Lower bounds from smaller clusters, for charges (−1, +2, +1, −1) of masses (3, 1.5, 1.5, 1)

Four point charges move in continuous three-dimensional space, with H = Σ pᵢ²/2mᵢ + Σᵢ<ⱼ qᵢqⱼ/rᵢⱼ and ħ = 1. Particles 1 to 4 have charges −1, +2, +1, −1 and masses 3, 1.5, 1.5, 1. E is the bottom of the spectrum, at zero total momentum. Labels such as 12 name groups of particles. Bound E by splitting H.

Bounds are rounded outwards (lower ones down, upper ones up), with each ν in the sums over pairs rounded down. Gaps, and percentages of them, come from the printed numbers.

If H is split into pieces, E is at least the sum of their ground energies. An attraction −g/r with kinetic energy νk²/2, where the momentum k is conjugate to the separation, has the ground energy −g²/(2ν). An isolated pair has ν = 1/mᵢ + 1/mⱼ:
attracting pairs | g | ν | energy alone
12 | 2 | 1 | −2
13 | 1 | 1 | −0.5
24 | 2 | 5/3 | −1.2
34 | 1 | 5/3 | −0.3

Drop the repulsions (14, 23) and divide each particle's kinetic energy equally among its attractions. Rounded down, the pairs get ν₁₂ = ν₁₃ = 0.5; ν₂₄ = ν₃₄ = 5/6, so E ≥ −½[4/0.5 + 1/0.5 + 4/(5/6) + 1/(5/6)] = −8.0000. Better, particle 1 gives 0.8 to 12 and 0.2 to 13; 2 gives 0.93 to 12 and 0.07 to 24; 3 gives 0.57 to 13 and 0.43 to 34; 4 gives 0.84 to 24 and 0.16 to 34. Then ν₁₂ = ν₂₄ = 0.8866; ν₁₃ = ν₃₄ = 0.4466, and E ≥ −½[2 × 4/0.8866 + 2 × 1/0.4466] ≥ −6.7508.

At zero total momentum p₁ can be eliminated, and any combination Σcₙpₙ with cⱼ − cᵢ = 1 (and c₁ = 0) is conjugate to the separation of i and j. A semidefinite program picks
k₁₂ = p₂ + 0.331p₃ + 0.545p₄, ν₁₂ = 0.915
k₁₃ = 0.155p₂ + p₃ + 0.306p₄, ν₁₃ = 0.669
k₂₄ = −0.22p₂ + 0.157p₃ + 0.78p₄, ν₂₄ = 1.314
k₃₄ = 0.072p₂ − 0.498p₃ + 0.502p₄, ν₃₄ = 0.79
To three decimals, Σνk² is 0.999p₂² + 0.998p₃² + 1.333p₄² + 0.666p₂·p₃ + 0.667p₂·p₄ + 0.666p₃·p₄, and twice the kinetic energy is p₂² + p₃² + 1.333p₄² + 0.667p₂·p₃ + 0.667p₂·p₄ + 0.667p₃·p₄. Unrounded, the latter minus the former is positive semidefinite. So E ≥ −½[4/0.915 + 1/0.669 + 4/1.314 + 1/0.79] ≥ −5.0882.

A triple can also keep part of a repulsion. Each takes a positive part of the kinetic form, which fixes its three ν (rounded here, with their shares of the isolated values; the rest of each is spent in triples that lack that pair). Its energy is at least inf (hφ)/φ for its Hamiltonian h and any φ > 0 (Barta). Here log φ is a polynomial of 255 terms in compactified distances, and Bernstein expansions verify the infimum. With optimized shares:
123: potential −0.72/r₁₂ − 1/r₁₃ + 0.98/r₂₃, with ν₁₂ = 0.3598 (36%), ν₁₃ = 0.6910 (69%), ν₂₃ = 0.3830 (29%). Its pair 13 alone would have −0.7236, and the triple is above −0.73200.
124: potential −1.28/r₁₂ − 1.2/r₂₄ + 1/r₁₄, with ν₁₂ = 0.6381 (64%), ν₂₄ = 0.8084 (49%), ν₁₄ = 0.3689 (28%). Its pair 12 alone would have −1.284, and the triple is above −1.38457.
234: potential −0.8/r₂₄ − 1/r₃₄ + 1.02/r₂₃, with ν₂₄ = 0.8280 (50%), ν₃₄ = 1.2863 (77%), ν₂₃ = 0.2084 (16%). Its pair 34 alone would have −0.3887, and the triple is above −0.39877.
No attraction goes to 134. So E ≥ −0.73200 − 1.38457 − 0.39877 ≥ −2.5154.

From above, 200 correlated Gaussians give E ≤ −2.4482, in ball arithmetic. Relative to that energy:
pieces | E ≥ | gap | seconds
pairs, equal shares | −8.0000 | 227% | –
pairs, tuned shares | −6.7508 | 176% | –
pairs, mixed momenta | −5.0882 | 108% | 0.03
triples | −2.5154 | 2.7% | 52
Thus −2.5154 ≤ E ≤ −2.4482, from the row for triples. Triples close 97% of the gap that pairs leave.

The rest is uncertified. The triples' own trial energies add up to −2.4998, so up to about 23% of their gap comes from bounding them, and the rest from the splitting. With the repulsions dropped, the best triples would give about −4.97. In the Gaussian state the repulsion is 0.735 (14) and 0.0158 (23), or 28% of the pairs' gap of 2.6400. Each triple's mean in that state exceeds its bound. The last column is the loss, relative to |E|, of the best splitting without that triple and its copies.
triple | mean | excess, over all copies | loss without it
123 | −0.70923 | 0.02277 | 22%
124 | −1.36417 | 0.02040 | 38%
234 | −0.37484 | 0.02393 | 18%

The relaxations' optimal ⟨1/r⟩, beside the Gaussian state's:
pairs | coupling | pairs' optimum | triples' optimum | Gaussians
12 | −2 | 2.19 | 1.9 | 1.93
13 | −1 | 1.49 | 0.36 | 0.00793
14 | +1 | dropped | 0.66 | 0.735
23 | +2 | dropped | 0.27 | 0.00792
24 | −2 | 1.52 | 0.84 | 0.882
34 | −1 | 1.27 | 0.41 | 0.00795